Heat-bath dynamics of sequences of 4 letters with forbidden neighbours

Each site of an infinite chain holds one of a, b, c, d. There may be no string bd, cc, cd, da, dc or dd. All allowed configurations have equal weight. At rate 1 each site is redrawn given all the others. Bound the generator's gap Δ in equilibrium.

All bounds are rounded outwards (lower ones down, upper ones up). The percentage width comes from the printed bounds, as does the percentage after “at least”, which is rounded down.

Minus the generator is H = Σhᵢ, with projectors hᵢ = 1 − (conditional average over site i). In each context, with a dot for that site, the odds of a:b:c:d are
1:1:1:0 in a·a b·a b·b
1:1:1:1 in a·b
1:1:0:0 in a·c b·c c·a c·b c·c
Elsewhere its value is forced.
The moves connect all fillings of 3 or more sites, so only constants are invariant.

H² is H plus anticommutators, and only nearby ones can be negative. They obey {hᵢ,hⱼ} ≥ −c(hᵢ + hⱼ), with c the largest canonical correlation below 1 between the two sites, given the rest. The leading cases, one for each nonzero value:
context | joint weights | c²
a··a | [[1,1,1,0], [1,1,1,0], [1,1,0,0], [0,1,0,0]] | 72x² − 19x + 1 = 0, x = (19 + √73)/144
a··b | [[1,1,1,1], [1,1,1,0], [1,1,0,0], [0,1,0,0]] | (16x − 1)(9x − 1)(4x − 1) = 0, x = 1/4
a··c | [[1,1,0,0], [1,1,0,0], [1,1,0,0], [0,1,0,0]] | 1/8
b··a | [[1,1,1,0], [1,1,1,0], [1,1,0,0], [0,0,0,0]] | 1/9
So c ≤ 1/2: H² ≥ (1 − 2c)H just fails.

The transfer matrix on a, b, c, d is [[1,1,1,1], [1,1,1,0], [1,1,0,0], [0,1,0,0]]. From x⁴ − 2x³ − 2x² − x − 1 = 0 its top eigenvalue is 2.863, with left vector (1, 1.122, 0.7411, 0.3493) and right (1, 0.8913, 0.6606, 0.3113). Unrounded, these give P(aa) = 0.134, P(ab) = 0.120, P(ac) = 0.0888, P(ad) = 0.0418, P(ba) = 0.151, P(bb) = 0.134, P(bc) = 0.0996, P(ca) = 0.0996, P(cb) = 0.0888, P(db) = 0.0418, which add up to 1 before rounding.

Upper bounds. A test function Σₓe^(ikx)uₓ gives Δ ≤ f/S, its Dirichlet form over its variance, per site. Below, [w] is 1 where the string w occurs and 0 elsewhere. For u = [c] at k = π, f sums probability × rate × |change|² over one direction of each move that contributes: (d→c) 0.0418 × 1/4 × 1; a(c→a)a 0.0469 × 1/3 × 1; a(c→a)b 0.0418 × 1/4 × 1; a(c→b)a 0.0469 × 1/3 × 1; a(c→b)b 0.0418 × 1/4 × 1; b(c→a) 0.0996 × 1/3 × 1; b(c→b) 0.0996 × 1/3 × 1. S is the Fourier sum of the covariances at all distances, and both come from unrounded values. The best few distinct bounds from each length of string, with k the best multiple of π/2 or π/3 for each u:
u | mean | covariance at distance 0, 1, … | k | S | f | Δ ≤
[c] | 0.188 | 0.153, −0.0355, 0.0105 | π | 0.254 | 0.129 | 0.508
[d] | 0.0418 | 0.0401, −0.00175, −0.00175 | π/2 | 0.04384 | 0.03138 | 0.716
[a] − [c] | 0.196 | 0.535, −0.0926, 0.0166 | π | 0.776 | 0.454 | 0.586
[c] − [d] | 0.147 | 0.209, −0.0215, 0.00282 | π | 0.265 | 0.181 | 0.684
[ad] | 0.0418 | 0.0401, −0.00175, −0.00175 | π/2 | 0.04384 | 0.03138 | 0.716
[bc] | 0.0996 | 0.0897, −0.00993, 0.00223 | π | 0.1180 | 0.1108 | 0.939
Optimizing u on 2, 3, 4, 5 sites (6, 19, 54, 155 parameters, 0.1 s) gives Δ ≤ 0.430, 0.4142, 0.41392, 0.41391 at k = π.

Lower bounds. Let εₘ be the least nonzero level of m consecutive terms with the worst fixed boundary. Terms more than 1 apart commute, so their products are ≥ 0, and ‖h‖ ≤ 1. Squaring the block and adding its translates, as Knabe did, then gives Δ ≥ (mεₘ − 1)/(m − 1). Gosset and Mozgunov's weights j(m + 1 − j) on the terms give (35/32)(ε₅ − 1/7) at m = 5. A semidefinite program also finds a γ for which H² − γH splits into positive m-term pieces and positive distant products, so Δ ≥ γ.
m | largest matrix | εₘ ≥ | that boundary | Knabe | Gosset–Mozgunov | unknowns in the program | γ | seconds
2 | 10 | 1/2 | a…b | none | none | 20 | 0.192 | 0.07
3 | 29 | 0.4830 | a…a | 0.2245 | 0.254 | 237 | 0.396 | 0.2
4 | 83 | 0.4666 | a…a | 0.2888 | 0.317 | 2162 | 0.41311 | 3
5 | 238 | 0.4526 | b…a | 0.315 | 0.338 | – | not run | 0.1

So 0.41311 ≤ Δ ≤ 0.41391, a width of 0.19% of the upper bound. The level ε₅ exceeds Δ by at least 9.3%.